Spin-3/2 Ising model on the triangular lattice, with J₁, J₂, J₃, h and D

The infinite triangular lattice consists of the integer points (x, y), with metric R² = x² + xy + y². Each site has a doubled spin S = ±1 or ±3, and H = Σ J SᵢSⱼ + Σ D Sᵢ² − Σ h Sᵢ, counting each pair once, with couplings labelled by symmetry class.

class | R² | example | pairs per site
1 | 1 | (0,0) to (1,0) | 3
2 | 3 | (0,0) to (1,1) | 3
3 | 4 | (0,0) to (2,0) | 3

Bound the ground-state energy per site, E₀, for (J₁, J₂, J₃, h, D) = (20, 8, 1, 92, 27), (8, 2, 2, 7, 17) and (20, 18, 5, 671, 60).

With spatial averages M = ⟨S⟩, Q = ⟨S²⟩ and C = ⟨SᵢSⱼ⟩, the energy per site is E = 3J₁C₁ + 3J₂C₂ + 3J₃C₃ − hM + DQ. An inequality that holds in every state of a small cluster can be averaged over all the cluster's symmetry images. That makes it a linear constraint on these moments in any configuration, periodic or not. Below, a, b, c, … are the values on a cluster's sites, in order, and brackets give the classes of their pairs. Each step adds a constraint that the last optimum violates, and minimizes E again. The steps were picked from a wider search, with the final certificate known.

For (20, 8, 1, 92, 27), E = −92M + 27Q + 60C₁ + 24C₂ + 3C₃. Term by term, E ≥ −1032 at the moments (M, Q, C₁, C₂, C₃) = (3, 1, −9, −9, −9).
On the site a (0,0), ⟨(a−2)²⟩ = 4 − 4M + Q ≥ 1, as the sum is odd, so L₁ = 3 − 4M + Q ≥ 0. It was −8 at the last optimum; now linear programming gives E ≥ −848 at (1, 1, −9, −9, −9).
On (0,0), (1,0) [in class 1], (a+b−1)² ≥ 1 gives L₂ = −2M + Q + C₁ ≥ 0. It was −10; now E ≥ −540 at (0, 9, −9, −9, −9).
On the rhombus a (0,0), b (1,0), c (0,1), d (1,1) [ab, ac, bc, bd, cd in class 1; ad in 2], ⟨(a+b+c+d−1)²⟩ = 1 − 8M + 4Q + 10C₁ + 2C₂ ≥ 1, so L₃ = −4M + 2Q + 5C₁ + C₂ ≥ 0. It was −36; now E ≥ −240 at (3, 9, 3/5, −9, −9).
On (0,0), (1,1) [in class 2], (a+b−1)² ≥ 1 gives L₄ = −2M + Q + C₂ ≥ 0. It was −6; now E ≥ −168 at (3, 9, −3/5, −3, −9).
On (0,0), (2,0) [in class 3], (a+b−1)² ≥ 1 gives L₅ = −2M + Q + C₃ ≥ 0. It was −6; now E ≥ −150 at (3, 9, −3/5, −3, −3).
On the sites of L₃, ⟨(a+b+c+d−3)²⟩ = 9 − 24M + 4Q + 10C₁ + 2C₂ ≥ 1, so L₆ = 4 − 12M + 2Q + 5C₁ + C₂ ≥ 0. It was −20; now E ≥ −115 at (1/2, 9, −8/5, −8, −8).
On the centred triangle a (1,−1), b (−1,0), c (0,0), d (0,1) [ac, bc, cd in 1; ab, ad, bd in 2], ⟨(a+b+c+d−1)²⟩ = 1 − 8M + 4Q + 6C₁ + 6C₂ ≥ 1, so L₇ = −4M + 2Q + 3C₁ + 3C₂ ≥ 0. It was −64/5; now E ≥ −51 at (1/2, 9, −8/3, −8/3, −8).
On a (0,0), b (1,0), c (2,0), d (0,1), e (1,1) [ab, ad, bc, bd, be, ce, de in 1; ae, cd in 2; ac in 3], ⟨(a+2b+c+d+e−3)²⟩ = 9 − 36M + 8Q + 22C₁ + 4C₂ + 2C₃ ≥ 1, so L₈ = 4 − 18M + 4Q + 11C₁ + 2C₂ + C₃ ≥ 0. It was −35/3; now E ≥ −16 at (1/2, 1, 0, 0, 1).
The certificate is E + 16 = (5/4)L₃ + L₆ + (21/4)L₇ + 3L₈, in which no term is negative. From above, a search of periodic cells suggests S = −1 at (0,0); otherwise S = +1, with periods (2,0), (0,2) (4-site 2×2 cell). Per cell SᵢSⱼ sums to 0 over 12, 0 over 12 and 12 over 12 pairs, which matches the optimum, so E₀ = −16.
Relative to the ordering energy (a uniformly random configuration’s energy minus this one’s), 135 + 16 = 151, the gap went 673%, 551%, 347%, 148%, 101%, 89%, 66%, 23%, 0, and dropping one constraint reopens it to 8.4% (L₃), 4.2% (L₆), 47% (L₇) or 23% (L₈). For general couplings the multipliers are (8J₁ − 4J₂ − 26J₃ − h)/8 on L₃, (h − 2J₁ − 2J₂ − 28J₃)/8 on L₆, (5J₂ + J₃ − J₁)/4 on L₇, 3J₃ on L₈ and J₃ + D − J₁ − J₂ on (−1 + Q). Varying J₂ alone, the proof holds for 19/5 ≤ J₂ ≤ 8.

For (8, 2, 2, 7, 17), E = −7M + 17Q + 24C₁ + 6C₂ + 6C₃. With L₁ to L₈, E ≥ −74 at (−3, 1, −7/3, −7/3, −7).
On (0,0), (1,0), (0,1) [all pairs in class 1], (a+b+c)² ≥ 1 gives L₉ = −1 + 3Q + 6C₁ ≥ 0. It was −12; now E ≥ −42 at (−3, 3, −4/3, −14/3, −9).
On (0,0), (2,0), (0,2) [all pairs in class 3], (a+b+c)² ≥ 1 gives L₁₀ = −1 + 3Q + 6C₃ ≥ 0. It was −46; now E ≥ 2 at (−3, 1, −1/3, −13/3, −1/3).
On the sites of L₈, ⟨(a+b+c+d+e)²⟩ = 5Q + 14C₁ + 4C₂ + 2C₃ ≥ 1, so L₁₁ = −1 + 5Q + 14C₁ + 4C₂ + 2C₃ ≥ 0. It was −56/3; now E ≥ 47/6 at (1/6, 1, −1/3, 1/3, −1/3).
On a (0,0), b (1,0), c (2,0), d (0,1), e (1,1), f (0,2) [ab, ad, bc, bd, be, ce, de, df, ef in 1; ae, bf, cd in 2; ac, af, cf in 3], ⟨(a+b+c+d+e+f−1)²⟩ = 1 − 12M + 6Q + 18C₁ + 6C₂ + 6C₃ ≥ 1, so L₁₂ = −2M + Q + 3C₁ + C₂ + C₃ ≥ 0. It was −1/3; now E ≥ 9 at (0, 1, −1/3, 1/3, −1/3).
The certificate is E − 9 = (19/24)L₉ + (5/24)L₁₀ + (5/8)L₁₁ + (7/2)L₁₂ + (59/8)(−1 + Q). Take S = −1 where x − y ≡ 0, 1 mod 4; otherwise S = +1 (4-site cell). Per cell SᵢSⱼ sums to −4 over 12, 4 over 12 and −4 over 12 pairs, which matches the optimum, so E₀ = 9.
Relative to the ordering energy, 85 − 9 = 76, the gap went 109%, 67%, 9.2%, 1.5%, 0, and dropping one constraint reopens it to 2.2% (L₉), 2.2% (L₁₀), 9.2% (L₁₁) or 1.5% (L₁₂). As C₁ = −1/3 + (1/6)L₉ − (1/2)(−1 + Q), any configuration within ε of E₀ has −1/3 − (4/59)ε ≤ C₁ ≤ −1/3 + (4/19)ε.

For (20, 18, 5, 671, 60), E = −671M + 60Q + 60C₁ + 54C₂ + 15C₃. With L₁ to L₁₂, E ≥ −1476 at (3, 9, 17/5, −3, −3).
On the sites of L₂, (a+b−3)² ≥ 1 gives L₁₃ = 4 − 6M + Q + C₁ ≥ 0. It was −8/5; now E ≥ −1380 at (3, 9, 5, −3, −3).
On the sites of L₄, (a+b−3)² ≥ 1 gives L₁₄ = 4 − 6M + Q + C₂ ≥ 0. It was −8; now E ≥ −2930/3 at (7/3, 9, 1, 1, −13/3).
On (2,0), (0,1), (1,2) [all pairs in class 2], (a+b+c−6)² ≥ 1 gives L₁₅ = 35 − 36M + 3Q + 6C₂ ≥ 0. It was −16; now E ≥ −7507/9 at (20/9, 9, 1/3, 3, −13/3).
On a cluster of 7 sites, optimized weights (not listed), checked on all 4⁷ states, give L₁₆ = 143 − 168M + 7Q + 24C₁ + 12C₂ + 6C₃ ≥ 0. It was −448/3; now E ≥ −564 at (5/3, 11/3, 7/3, 7/3, 41/9).
The certificate is E + 564 = (107/4)L₁ + (15/2)L₁₄ + (11/4)L₁₅ + (5/2)L₁₆. Take S = +3 where y ≡ 0 mod 3; otherwise S = +1 (3-site cell). Per cell SᵢSⱼ sums to 25 over 9, 21 over 9 and 25 over 9 pairs, and the moments are (5/3, 11/3, 25/9, 7/3, 25/9), so E₀ = −564.
Relative to the ordering energy, 300 + 564 = 864, the gap went 106%, 94%, 48%, 31%, 0, and dropping one constraint reopens it to 9.9% (L₁), 0.77% (L₁₄), 5.1% (L₁₅) or 31% (L₁₆). The simpler choice of S = +3 where y ≡ 0 mod 2; otherwise S = +1 (2-site cell) has moments (2, 5, 11/3, 11/3, 5), so the certificate's nonzero terms are L₁₄ = 2/3 and L₁₆ = 4, and it lies (15/2)·(2/3) + (5/2)·4 = 15 above the lower bound.

The searches whose results were kept took 0.7 s.